An electron around a charged core in a spherical shell with a Neumann wall: local-energy bounds

In effective atomic units, H = −½∇² − 1/r acts in the 3D continuum region 2 < r < 4, with ψ = 0 at r = 2 and ∂ψ/∂r = 0 at r = 4. Bound E, the lowest level with ℓ = 1, from both sides. Levels are counted within that sector.

Bounds, including intermediate ones, are rounded outwards (lower ones down, upper ones up). Gaps and shortfalls come from the printed numbers.

Since −1/r ≥ −0.5, and the lowest level without it is at least 0.2576, E ≥ −0.2424.

Put r = 2 + 2x and write the radial function as f(x)/r. On 0 < x < 1,
  Hf = [−(1 + 2x + x²)f″ − (2 + 4x)f]/(8 + 16x + 8x²).
The boundary conditions are f(0) = 0 and f′(1) = ½f(1). If f > 0 inside, E lies between the extremes of the local energy e = Hf/f (Barta). For e to stay finite, f needs f″(0) = 0.

For f = a₀ + a₁x + a₂x² + a₃x³ that means a₀ = 0, a₂ = 0 and a₀ − a₁ − 3a₂ − 5a₃ = 0, so f = 5x − x³ = x(5 − x²). Then e = (−1 − 2x + 2x² + x³)/(10 + 20x + 8x² − 4x³ − 2x⁴), which is least at x = 0 and greatest at x = 1, so −0.1 ≤ E ≤ 0.

Degree 4 allows:
  f = x(31 − 9x² + 2x³) = 31x − 9x³ + 2x⁴,
  f′ = 31 − 27x² + 8x³,
  f″ = −54x + 24x²,
  (8 + 16x + 8x²)·Hf = −8x − 40x² + 24x³ + 8x⁴ − 8x⁵,
  e = (−1 − 5x + 3x² + x³ − x⁴)/(31 + 62x + 22x² − 16x³ − 5x⁴ + 2x⁵).
Expand both polynomials in x^j(1 − x)^(5 − j):
j | numerator | denominator | ratio
0 | −1 | 31 | −0.0323
1 | −10 | 217 | −0.0461
2 | −27 | 580 | −0.0466
3 | −30 | 732 | −0.0410
4 | −15 | 432 | −0.0347
5 | −3 | 96 | −0.0313
The denominators are positive, so f has no other zero and e is a weighted mean of the ratios. Rows 2 and 5, rounded outwards, prove −0.0466 ≤ E ≤ −0.0312. Subdivision sharpens that to −0.0433 ≤ E ≤ −0.0312, with e least near x = 0.30.

Degree 9 does better:
  f = x(997 − 284x² + x³ + 118x⁴ − 110x⁵ + 68x⁶ − 27x⁷ + 5x⁸) = 997x − 284x³ + x⁴ + 118x⁵ − 110x⁶ + 68x⁷ − 27x⁸ + 5x⁹,
  f′ = 997 − 852x² + 4x³ + 590x⁴ − 660x⁵ + 476x⁶ − 216x⁷ + 45x⁸,
  f″ = −1704x + 12x² + 2360x³ − 3300x⁴ + 2856x⁵ − 1512x⁶ + 360x⁷,
  (8 + 16x + 8x²)·Hf = −290x − 592x² − 112x³ − 298x⁴ + 1144x⁵ − 1152x⁶ + 112x⁷ + 574x⁸ − 262x⁹ − 20x¹⁰,
  e = (−145 − 296x − 56x² − 149x³ + 572x⁴ − 576x⁵ + 56x⁶ + 287x⁷ − 131x⁸ − 10x⁹)/(3988 + 7976x + 2852x² − 2268x³ − 656x⁴ + 508x⁵ − 136x⁶ − 4x⁷ + 76x⁸ − 68x⁹ + 20x¹⁰).
Expand both polynomials in x^j(1 − x)^(10 − j):
j | numerator | denominator | ratio
0 | −145 | 3988 | −0.036359
1 | −1746 | 47856 | −0.036484
2 | −9245 | 254096 | −0.036384
3 | −28653 | 786244 | −0.036443
4 | −57353 | 1570788 | −0.036512
5 | −77245 | 2118608 | −0.036460
6 | −71125 | 1955280 | −0.036376
7 | −44424 | 1220288 | −0.036405
8 | −17992 | 493312 | −0.036472
9 | −4240 | 116736 | −0.036321
10 | −448 | 12288 | −0.036458
Rows 4 and 9, rounded outwards, prove −0.036513 ≤ E ≤ −0.036321. Subdivision sharpens that to −0.036459 ≤ E ≤ −0.036359, with e least at x = 1.

The next level in the sector is Δ ≈ 2.46 higher. Polynomials fitted to flatten e about a numerical solution's energy, checked exactly, give:
degree | lower | upper | gap/Δ | seconds
5 | −0.0397 | −0.0329 | 0.0028 | 0.01
7 | −0.03657 | −0.03627 | 1.2e-4 | 0.01
9 | −0.036427 | −0.036414 | 5.3e-6 | 0.02
11 | −0.03642057 | −0.03642005 | 2.1e-7 | 0.02

At E ≈ −0.03642 the eigenfunction's series begins x − 0.285x³ + 0.124x⁵, and f/997 begins x − 0.285x³ + 0.00100x⁴ + 0.118x⁵. The printed f of degree 9 has ⟨r⟩ ≈ 3.447, against 3.447 for the eigenfunction (both uncertified). Its bounds are 4.1e-5 Δ apart, while its mean energy agrees with E to 1e-8 Δ. The comparison bound falls short of the best upper bound by 0.084 Δ (potential's minimum).

Local-energy bounds on the same level as the outer wall moves:
outer wall's r | lower | upper
3.4 | 0.1789 | 0.1790
3.8 | 0.0082 | 0.0083
4 | −0.0365 | −0.0364
4.6 | −0.1035 | −0.1034
The level crosses zero between r = 3.8 and 4.